Bosons with three-body repulsion on the anisotropic triangular lattice at fixed chemical potential: moment bootstrap

Each site of the infinite anisotropic triangular lattice (parallel chains, joined by zigzag bonds) holds any number of bosons, n = b†b. A site has 2 chain bonds and 4 zigzag bonds.
H = −Σ_chain (b_i†b_j + h.c.) − ½ Σ_zigzag (b_i†b_j + h.c.) + 4 Σ n_i(n_i − 1) + (2/3) Σ n_i(n_i − 1)(n_i − 2) − 7 Σ n_i.
Bound e, the lowest energy per site over all particle numbers.

Bounds and proved ranges are rounded outwards (lower ends down, upper ends up). Gaps come from the rounded bounds.

For a first lower bound, dropping (b_i − b_j)†(b_i − b_j) ≥ 0 from every bond leaves 4n(n − 1) + (2/3)n(n − 1)(n − 2) − 11n on each site. For n = 0, 1, 2, … this convex function starts 0, −11, −14, −5, 20, so e ≥ −14.

Trial states give the upper bounds −9.976 from a mean-field product with ⟨n⟩ = 1.56 and |⟨b⟩| = 1.08; −10.033 from a product of clusters of 4 sites.

The bootstrap works with the moments of a large periodic lattice's ground state, which stays a ground state when averaged over the space group, complex conjugation and the global phase. Let 1 be a neighbour of site 0 across a chain bond and 2 be a neighbour across a zigzag bond, and average over the choices. Then
e = −7⟨n⟩ + 4⟨b†²b²⟩ + (2/3)⟨b†³b³⟩ − 2⟨b₀†b₁⟩ − 2⟨b₀†b₂⟩.
Minimizing this under constraints that the ground state obeys gives a lower bound. For any operators O, the matrix ⟨O†O′⟩ is positive (positivity), and ⟨[H, O]⟩ = 0 (stationarity). As no O can lower the energy, the matrix G(O, O′) = ½⟨O†[H, O′] + O′†[H, O]⟩ is positive too (stability). For example,
G(b, b) = 7⟨n⟩ − 8⟨b†²b²⟩ − 2⟨b†³b³⟩ + 2⟨b₀†b₁⟩ + 2⟨b₀†b₂⟩
G(b†, b†) = −7 + 9⟨n⟩ + 14⟨b†²b²⟩ + 2⟨b†³b³⟩ − 2⟨b₀†b₁⟩ − 2⟨b₀†b₂⟩
G(n, n) = 2⟨b₀†b₁⟩ + 2⟨b₀†b₂⟩
G(b², b²) = 6⟨b†²b²⟩ − 20⟨b†³b³⟩ − 4⟨b†⁴b⁴⟩ + 4⟨b₀†²b₀b₁⟩ + 4⟨b₀†²b₀b₂⟩
G(b†b², b†b²) = −⟨b†²b²⟩ − 25⟨b†³b³⟩ − 18⟨b†⁴b⁴⟩ − 2⟨b†⁵b⁵⟩ + 4⟨b₀†²b₀b₁⟩ + 4⟨b₀†²b₀b₂⟩ + 2⟨b₀†³b₀²b₁⟩ + 2⟨b₀†³b₀²b₂⟩
G(b†², b†²) = −12 + 96⟨n⟩ + 162⟨b†²b²⟩ + 52⟨b†³b³⟩ + 4⟨b†⁴b⁴⟩ − 8⟨b₀†b₁⟩ − 8⟨b₀†b₂⟩ − 4⟨b₀†²b₀b₁⟩ − 4⟨b₀†²b₀b₂⟩
G(b, b†b²) = −⟨b†²b²⟩ − 12⟨b†³b³⟩ − 2⟨b†⁴b⁴⟩ + 2⟨b₀†²b₀b₁⟩ + 2⟨b₀†²b₀b₂⟩

The first rung is positivity for the operators 1, b₀², b₀³, and b, b† and n on site 0 and its 6 neighbours. Later rungs add stationarity and stability, which grow with the moments in use, and these groups of operators with their adjoints (not counting any that the first rung has):
hops (12 operators): b_i†b_j, n_j on bonds at site 0
far (24 operators): b within two steps
cubics (62 operators): b_i, n_i b_i, n_i b_j, b_i†b_j² on the hops' bonds
pairs (25 operators): b_i², b_i b_j there
quartics (37 operators): b_i†²b_i², b_i†²b_i b_j, n_i n_j there
integers: ⟨O†(n₀ − m)(n₀ − m − 1)O′⟩ is positive, for m = 0…3 and O of degree 2 or less
Each dual certificate is checked in interval arithmetic. Its residual is controlled by a priori bounds ⟨b†ᵏbᵏ⟩ ≤ 2.4, 3.3, 3.4, 2.9, … for k = 1, 2, …, which follow from G(bᵏ, bᵏ) ≥ 0.

Each row keeps the earlier constraints. Where there was a choice, the first column shows the gap that each candidate would leave, and the best was taken. Gaps to −10.033 are relative to the size of the best trial state's hopping energy, which is 4.73.
gap if added | added | moments | largest matrix | e ≥ | gap | seconds (other candidates excluded)
– | first rung | 15 | 8 | −14.063 | 85% | 0.03
– | stationarity and stability | 32 | 8 | −14.063 | 85% | 0.03
hops 27%, far 85%, cubics 15%, pairs 85%, quartics 75%, integers 84% | cubics | 144 | 38 | −10.761 | 15% | 0.1
hops 9.7%, far 15%, pairs 15%, quartics 12%, integers 15% | hops | 248 | 38 | −10.494 | 9.7% | 0.2
far 9.1%, pairs 9.7%, quartics 9.5%, integers 9.5% | far | 300 | 50 | −10.465 | 9.1% | 0.3
pairs 9.1%, quartics 8.6%, integers 8.9% | quartics | 535 | 57 | −10.441 | 8.6% | 0.8
pairs 8.6%, integers 8.3% | integers | 535 | 57 | −10.424 | 8.3% | 1
– | pairs | 593 | 57 | −10.421 | 8.2% | 2
The last rung has 25 stationarity equations. Its gap is 11% without hops, 9.9% without cubics, 8.9% without quartics, 8.9% without stability, 8.8% without far, 8.6% without integers, 8.3% without pairs and still 8.2% without stationarity.

Some optimal moments of the first and last rungs follow. They are uncertified, and quantities at an optimum use their unrounded values. Extremizing a moment on the last rung, with the energy held below the best trial state's, proves a range for it. A dash marks a first-rung moment that isn't in e.
moment | first rung | last rung | proved range
⟨n⟩ | 1.87 | 1.60 | 1.31 to 1.78
⟨b†²b²⟩ | 1.64 | 1.35 | 0.80 to 1.79
⟨b₀†b₁⟩ | 1.87 | 1.25 | 0.94 to 1.44
⟨b₀†b₂⟩ | 1.87 | 1.21 | 0.85 to 1.40
⟨n₀n₁⟩ | – | 2.46 | 1.63 to 3.10
⟨b†³b³⟩ | 0.00 | 0.39 | 0.12 to 0.91
The density is strictly between 1 and 2, which excludes a Mott insulator of integer filling. In all, −10.421 ≤ e ≤ −10.033. Fitted to the last rung's moments, the operator A ≈ b₀ + 0.5n₀b₀ − 0.33 Σ_chain b_j − 0.2 Σ_zigzag b_j + 0.094n₀ Σ_chain b_j + 0.12n₀ Σ_zigzag b_j − 0.3 Σ_chain n_j b_j − 0.091 Σ_zigzag n_j b_j has ⟨A†A⟩ = 0.016 before rounding, against 1.6 for its first term alone, so its square is a nearly tight constraint.

With stationarity, stability, cubics, hops and far added, at other chemical potentials:
coefficient of Σ n | e ≥ | trial state's e | ⟨n⟩
−3 | −4.91 | −4.59 | 0.90 to 1.38
−5 | −7.48 | −7.10 | 1.10 to 1.60
−9 | −13.84 | −13.36 | 1.49 to 1.99
−11 | −17.57 | −17.05 | 1.66 to 2.16